Delsarte–Yudin bounds for 11 pure states on ℂP³ with the Riesz repulsion 1/√r

N = 11 pure states of a system with 4 levels act as classical particles. Unit vectors x and y have the distance r = √(1 − |⟨x,y⟩|²). The energy E sums 1/√r over all 55 pairs, and E₀ is its minimum.

Bounds are rounded outwards (lower ones down, upper ones up). Gaps come from the printed bounds.

With t = |⟨x,y⟩|², a pair has f(t) = 1/(1 − t)^(1/4). The zonal polynomials of ℂP³ are P₁ = (4t − 1)/3, P₂ = (15t² − 10t + 1)/6, P₃ = (56t³ − 63t² + 18t − 1)/10, P₄ = (210t⁴ − 336t³ + 168t² − 28t + 1)/15, … By the addition theorem, each structure factor S_k = 1 + (2/11) Σ_pairs P_k(t) is a sum of squares. For h = Σ c_k P_k,
E = 60.5 c₀ − 5.5 h(1) + Σ_pairs (f − h) + 5.5 Σ_(k≥1) c_k S_k,
so E₀ ≥ 60.5 c₀ − 5.5 h(1) if h ≤ f and c₁, c₂, … ≥ 0.

Where should h touch f? The uniform moments are ⟨t^j⟩ = 1/4, 1/10, … If S₁ to S_m vanished, a particle's 10 partners would have Σ t^j = 11⟨t^j⟩ − 1 = 7/4, 1/10, … up to j = m. Rule m, the Gauss or Radau quadrature for these sums, puts w partners at each root t of a polynomial. As f's derivatives are nonnegative, its Hermite interpolant there is an h ≤ f. Each has c_k ≥ 0, and proves E₀ ≥ 5.5 Σ w f. The last column is the rule's own 1 + Σ w P_(m+1)(t), which no real configuration can make negative. All entries are calculated from the unrounded t and w.
m | polynomial | t (w) | f(t) | lower bound | S_(m+1)
1 | 40t − 7 | 7/40 (10) | 1.049 | 57.70975 | 0.52
At m = 2 the rule needs w = −21 at t = 0. Rule 1 has S₃ = 1.5, S₄ = 0.76, S₅ = 0.99, S₆ = 1.1, S₇ = 0.90, and nothing negative up to k = 12, so by duality those degrees add nothing.

The tangent at t = 0.18 is, to 7 decimals,
h = 1.0508641 + 0.3203854(t − 0.18)
= 0.9931947 + 0.3203854t
= 1.073291 + 0.240289 P₁.
Here f − h = (t − 0.18)² f⁽²⁾(ξ)/2 ≥ 0, h(1) = 1.31358 and E₀ ≥ 57.7094.

The best of 1000 numerical descents has, numerically, 5 kinds of site (3 + 3 + 3 + 1 + 1), with t from 0.149 to 0.199. Its verified energy gives 57.70975 ≤ E₀ ≤ 57.71271. Random positions average 60.000, so the correlation energy (the amount that the upper bound saves) is 2.287. Relative to the correlation energy, the gap is 0.13% at degree 1.

Of the remaining gap of 0.00296, Σ (f − h) supplies 93.5% (all shares are uncertified, and from unrounded values). Here the trial's pairs are assigned to the relaxed optimum's nearest shell in t:
r | partners, relaxed | partners, trial | share of gap
0.908 | 10.0 | 10 | 93.5%
The S_k supply 6.5%. Forbidding P_k at degree 1 adds the last column to the relative gap. A 0 means zero within the solvers' tolerance.
k | c_k | relaxed S_k | trial S_k | share of gap | loss
1 | 0.238 | 0 | 0.00015 | 6.5% | 118%

No slack term can exceed the gap, so a ground state has every r in [0.84, 0.98] (by interval bounds on the last f − h; the trial's least is 0.895) and S₁ ≤ 0.00296/(5.5c₁) ≤ 0.0023.